Magnetization curves of an Ising model on the checkerboard lattice, with J₁, J₂, J₃ and J₄

The infinite checkerboard lattice consists of the integer points (x, y) with x + y odd, with metric R² = x² + y². Only symmetries that also keep the grid of points with x and y both even count. Each site has a spin σ = ±1, and H = Σ J σᵢσⱼ, counting each pair once, with couplings labelled by symmetry class.

class | R² | example | pairs per site
1 | 2 | (1,0) to (0,1) | 2
2 | 4 | (−1,0) to (1,0) | 1
3 | 8 | (−1,0) to (1,2) | 2
4 | 10 | (3,0) to (0,1) | 4

Bound the least energy per site E₀ at each magnetization M from 0 to 1, for (J₁, J₂, J₃, J₄) = (6, 3, 4, 1), (5, 2, −2, −2), (6, −2, 1, 1), (4, 1, −1, 1), (12, 7, 2, 3), (5, 1, 2, −1), (3, −1, 1, −1) and (−5, 2, 1, 1).

With spatial averages M = ⟨σ⟩ and C = ⟨σᵢσⱼ⟩, the energy per site is E = 2J₁C₁ + J₂C₂ + 2J₃C₃ + 4J₄C₄. An inequality that holds in every state of a small cluster can be averaged over all the cluster's symmetry images. That makes it a linear constraint on these moments in any configuration, periodic or not. Below, a, b, c, … are the values on a cluster's sites, in order, and brackets give the classes of their pairs. Coexisting domains of two structures attain the chord between their points (M, E). Kanamori's method proves a chord to be E₀ by writing E minus the chord as a sum of nonnegative terms.

For (6, 3, 4, 1), E = 12C₁ + 3C₂ + 8C₃ + 4C₄. A search of periodic cells suggests these structures, with moments (M, C₁, C₂, C₃, C₄):
I: σ = −1 only at (1,0), (0,1), (2,1), (1,2), with periods (4,0), (0,4) (8-site 2×2 cell); (0, 0, −1, −1, 0); E = −11
II: σ = −1 only where y ≡ 0 mod 3 (6-site cell); (1/3, −1/3, 1/3, −1/3, 1/3); E = −13/3
III: σ = −1 only where y ≡ 1 mod 4 (4-site cell); (1/2, 0, 0, 0, 0); E = 0
IV: σ = +1 everywhere; (1, 1, 1, 1, 1); E = 27

On the pair a (−1,0), b (1,2) [in class 3], L₁ = ⟨(1−a)(1−b)⟩ = 1 − 2M + C₃ ≥ 0.
On the triangle a (0,−1), b (3,0), c (1,2) [bc in class 3; ab, ac in 4], ⟨(b+c−a)²⟩ = 3 + 2C₃ − 4C₄ ≥ 1, as the sum is odd, so L₂ = 1 + C₃ − 2C₄ ≥ 0.
On a (2,−1), b (−1,0), c (0,1), d (1,2) [bc, cd in 1; ac, bd in 3; ab, ad in 4], ⟨(a+b+c+d−1)²⟩ = 5 − 8M + 4C₁ + 4C₃ + 4C₄ ≥ 1, so L₃ = 1 − 2M + C₁ + C₃ + C₄ ≥ 0.
On the square a (0,−1), b (−1,0), c (1,0), d (0,1) [ab, ac, bd, cd in 1; ad, bc in 2], ⟨(a+b+c+d−1)²⟩ = 5 − 8M + 8C₁ + 4C₂ ≥ 1, so L₄ = 1 − 2M + 2C₁ + C₂ ≥ 0.
Chord I–II is exact, as E − (20M − 11) = L₁ + L₂ + 6L₃ + 3L₄ ≥ 0.
On (1,0), (0,1) [in class 1], L₅ = ⟨(1−a)(1−b)⟩ = 1 − 2M + C₁ ≥ 0.
Chord II–III is exact, as E − (26M − 13) = 4L₁ + 4L₃ + 3L₄ + 2L₅ ≥ 0.
On (3,0), (0,1) [in class 4], L₆ = ⟨(1−a)(1−b)⟩ = 1 − 2M + C₄ ≥ 0.
On (−1,0), (1,0) [in class 2], L₇ = ⟨(1−a)(1−b)⟩ = 1 − 2M + C₂ ≥ 0.
Chord III–IV is exact, as E − (54M − 27) = 8L₁ + 12L₅ + 4L₆ + 3L₇ ≥ 0.

So in a field, with energy E − hM, M = 0 for 0 < h < 20, M = 1/3 for 20 < h < 26, M = 1/2 for 26 < h < 54 and M = 1 for h > 54. A linear program at fixed M also bounds E₀, starting from the range that the one-site moment leaves each term alone (Fréchet's inequalities). The table gives its bound at the M of I, II and III as larger clusters are admitted, and the worst gap there, relative to the 11 by which I beats a random arrangement with the same M, which has E = 0.

M | 0 | 1/3 | 1/2 | gap
each term alone (Fréchet) | −27 | −9 | 0 | 145%
plus L on ≤ 3 sites | −27 | −9 | 0 | 145%
plus L on ≤ 4 sites | −11 | −13/3 | 0 | 0

For (5, 2, −2, −2), E = 10C₁ + 2C₂ − 4C₃ − 8C₄. The candidates are:
V: σ = −1 only where 3x + y ≡ 1, 3 mod 8 (8-site cell); (0, −1/2, 0, 0, 1/2); E = −9
VI: σ = −1 only where 3x + y ≡ 1 mod 8 (8-site cell); (1/2, 0, 0, 1/2, 1/2); E = −6
IV: M = 1, E = 0

On (0,−1), (3,0), (0,1) [ac in 2; ab, bc in 4], (a−b+c)² ≥ 1 gives L₈ = 1 + C₂ − 2C₄ ≥ 0.
On (−2,−1), (1,0), (0,1) [bc in 1; ac in 3; ab in 4], (b+c−a)² ≥ 1 gives L₉ = 1 + C₁ − C₃ − C₄ ≥ 0.
On a (0,−1), b (1,0), c (3,0), d (0,1) [ab, bd in 1; ad, bc in 2; ac, cd in 4], ⟨(a+b−c+d−1)²⟩ = 5 − 4M + 4C₁ − 4C₄ ≥ 1, so L₁₀ = 1 − M + C₁ − C₄ ≥ 0.
Chord V–VI is exact, as E − (6M − 9) = (3/2)L₄ + (1/2)L₈ + 4L₉ + 3L₁₀ ≥ 0.
Chord VI–IV is exact, as E − (12M − 12) = 6L₅ + 2L₈ + 4L₉ ≥ 0.
So M = 0 for 0 < h < 6, M = 1/2 for 6 < h < 12 and M = 1 for h > 12. At M = 0 the linear program's bound, with Fréchet's inequalities always kept, drops from −9 to −12 without L₄, −13 without L₉ and −28/3 without L₁₀. No other single L matters there.

For (6, −2, 1, 1), E = 12C₁ − 2C₂ + 2C₃ + 4C₄. The candidates are:
VII: σ = −1 only where x ≡ 0 mod 2 (2-site cell); (0, −1, 1, 1, −1); E = −16
VIII: σ = −1 only where y ≡ 0 mod 4 (4-site cell); (1/2, 0, 1, 0, 0); E = −2
IV: M = 1, E = 16

Chord VII–VIII is exact, as E − (28M − 16) = 2L₃ + 10L₅ + 2L₆ + 2(1 − C₂) ≥ 0.
Chord VIII–IV is exact, as E − (36M − 20) = 2L₁ + 12L₅ + 4L₆ + 2(1 − C₂) ≥ 0.
So M = 0 for 0 < h < 28, M = 1/2 for 28 < h < 36 and M = 1 for h > 36. At M = 0 the linear program's bound drops from −16 to −20 without L₃. No other single L matters there.

For (4, 1, −1, 1), E = 8C₁ + C₂ − 2C₃ + 4C₄. The candidates are:
VII: M = 0, E = −13
IX: σ = −1 only at (0,1), with periods (2,2), (2,−2) (4-site √2×√2 cell); (1/2, 0, 0, 1, 0); E = −2
IV: M = 1, E = 11

Chord VII–IX is exact, as E − (22M − 13) = L₄ + 6L₅ + 4L₆ + 2(1 − C₃) ≥ 0.
Chord IX–IV is exact, as E − (26M − 15) = 8L₅ + 4L₆ + L₇ + 2(1 − C₃) ≥ 0.
So M = 0 for 0 < h < 22, M = 1/2 for 22 < h < 26 and M = 1 for h > 26. At M = 0 the linear program's bound drops from −13 to −15 without L₄. No other single L matters there.

For (12, 7, 2, 3), E = 24C₁ + 7C₂ + 4C₃ + 12C₄. The candidates are:
VII: M = 0, E = −25
III: M = 1/2, E = 0
IV: M = 1, E = 47

Chord VII–III is exact, as E − (50M − 25) = 4L₃ + 7L₄ + 6L₅ + 8L₆ ≥ 0.
Chord III–IV is exact, as E − (94M − 47) = 4L₁ + 24L₅ + 12L₆ + 7L₇ ≥ 0.
So M = 0 for 0 < h < 50, M = 1/2 for 50 < h < 94 and M = 1 for h > 94. At M = 0 the linear program's bound drops from −25 to −33 without L₃ and −39 without L₄. No other single L matters there.

For (5, 1, 2, −1), E = 10C₁ + C₂ + 4C₃ − 4C₄. The candidates are:
V: M = 0, E = −7
II: M = 1/3, E = −17/3
X: σ = −1 only at (3,0), (−2,1), (0,1), (3,2), with periods (4,4), (4,−4) (16-site 2√2×2√2 cell); (1/2, 0, 0, 0, 1/2); E = −2
IV: M = 1, E = 11

On (0,−1), (1,0), (2,1) [ab, bc in 1; ac in 3], (a+b+c)² ≥ 1 gives L₁₁ = 1 + 2C₁ + C₃ ≥ 0.
Chord V–II is exact, as E − (4M − 7) = L₂ + L₄ + 2L₁₀ + 3L₁₁ ≥ 0.
Chord II–X is exact, as E − (22M − 13) = 2L₁ + 2L₂ + L₄ + 8L₅ ≥ 0.
Chord X–IV is exact, as E − (26M − 15) = 2L₁ + 2L₂ + 10L₅ + L₇ ≥ 0.
So M = 0 for 0 < h < 4, M = 1/3 for 4 < h < 22, M = 1/2 for 22 < h < 26 and M = 1 for h > 26. At M = 0 the linear program's bound drops from −7 to −10 without L₁₁. No other single L matters there.

For (3, −1, 1, −1), E = 6C₁ − C₂ + 2C₃ − 4C₄. The candidates are:
V: M = 0, E = −5
II: M = 1/3, E = −13/3
IV: M = 1, E = 3

On (1,0), (3,0), (0,1) [ac in 1; ab in 2; bc in 4], (a−b+c)² ≥ 1 gives L₁₂ = 1 + C₁ − C₂ − C₄ ≥ 0.
Chord V–II is exact, as E − (2M − 5) = L₂ + L₄ + L₁₁ + 2L₁₂ ≥ 0.
Chord II–IV is exact, as E − (11M − 8) = (1/2)L₁ + (3/2)L₂ + 5L₅ + L₁₂ ≥ 0.
So M = 0 for 0 < h < 2, M = 1/3 for 2 < h < 11 and M = 1 for h > 11. At M = 0 the linear program's bound drops from −5 to −29/5 without L₁₁ and −6 without L₁₂. No other single L matters there.

For (−5, 2, 1, 1), E = −10C₁ + 2C₂ + 2C₃ + 4C₄. The candidates are:
XI: σ = −1 only where x − y ≡ 1, 3 mod 8 (8-site cell); (0, 1/2, 0, 0, −1/2); E = −7
XII: σ = −1 only at (1,0), (0,1), (2,1), (1,2), with periods (4,4), (4,−4) (16-site 2√2×2√2 cell); (1/2, 1/2, 0, 0, 0); E = −5
IV: M = 1, E = −2

On the sites of L₁₁, (a−b+c)² ≥ 1 gives L₁₃ = 1 − 2C₁ + C₃ ≥ 0.
On (−1,0), (1,0), (0,1) [ac, bc in 1; ab in 2], (a+b−c)² ≥ 1 gives L₁₄ = 1 − 2C₁ + C₂ ≥ 0.
On the sites of L₁₀, ⟨(a−b+c+d−1)²⟩ = 5 − 4M − 4C₁ + 4C₄ ≥ 1, so L₁₅ = 1 − M − C₁ + C₄ ≥ 0.
On a (−2,−1), b (0,−1), c (2,−1), d (−1,0), e (1,0), f (−2,1), g (2,1), k (−1,2), l (1,2), m (0,3), add these lines, whose means follow the arrows:
  d + e − (a + c + f + g + k + l) − 2b → −6M
  −(bd + be + df + eg + km + lm) − 2(ad + ce) → −10C₁
  af + cg + kl − de → 2C₂
  bf + bg + fm + gm → 4C₃
  ae + ak + bk + bl + cd + cl → 6C₄
  ab + bc − (dk + el) → 0, in a further class 2′, with R² = 4
  fg − ac → 0, in a further class 5′, with R² = 16
Over 2¹⁰ states the least sum is −8, so L₁₆ = 4 − 3M − 5C₁ + C₂ + 2C₃ + 3C₄ ≥ 0.
Chord XI–XII is exact, as E − (4M − 7) = L₁₃ + (3/2)L₁₄ + (5/2)L₁₅ + (1/2)L₁₆ ≥ 0.
Chord XII–IV is exact, as E − (6M − 8) = 2L₆ + 2L₁₃ + 2L₁₄ + 2L₁₅ ≥ 0.
So M = 0 for 0 < h < 4, M = 1/2 for 4 < h < 6 and M = 1 for h > 6. At M = 0 the linear program's bound drops from −7 to −8 without L₁₃, −10 without L₁₄, −26/3 without L₁₅ and −15/2 without L₁₆. No other single L matters there.

The searches whose results were kept took 0.3 s, with candidate clusters and inequalities already listed.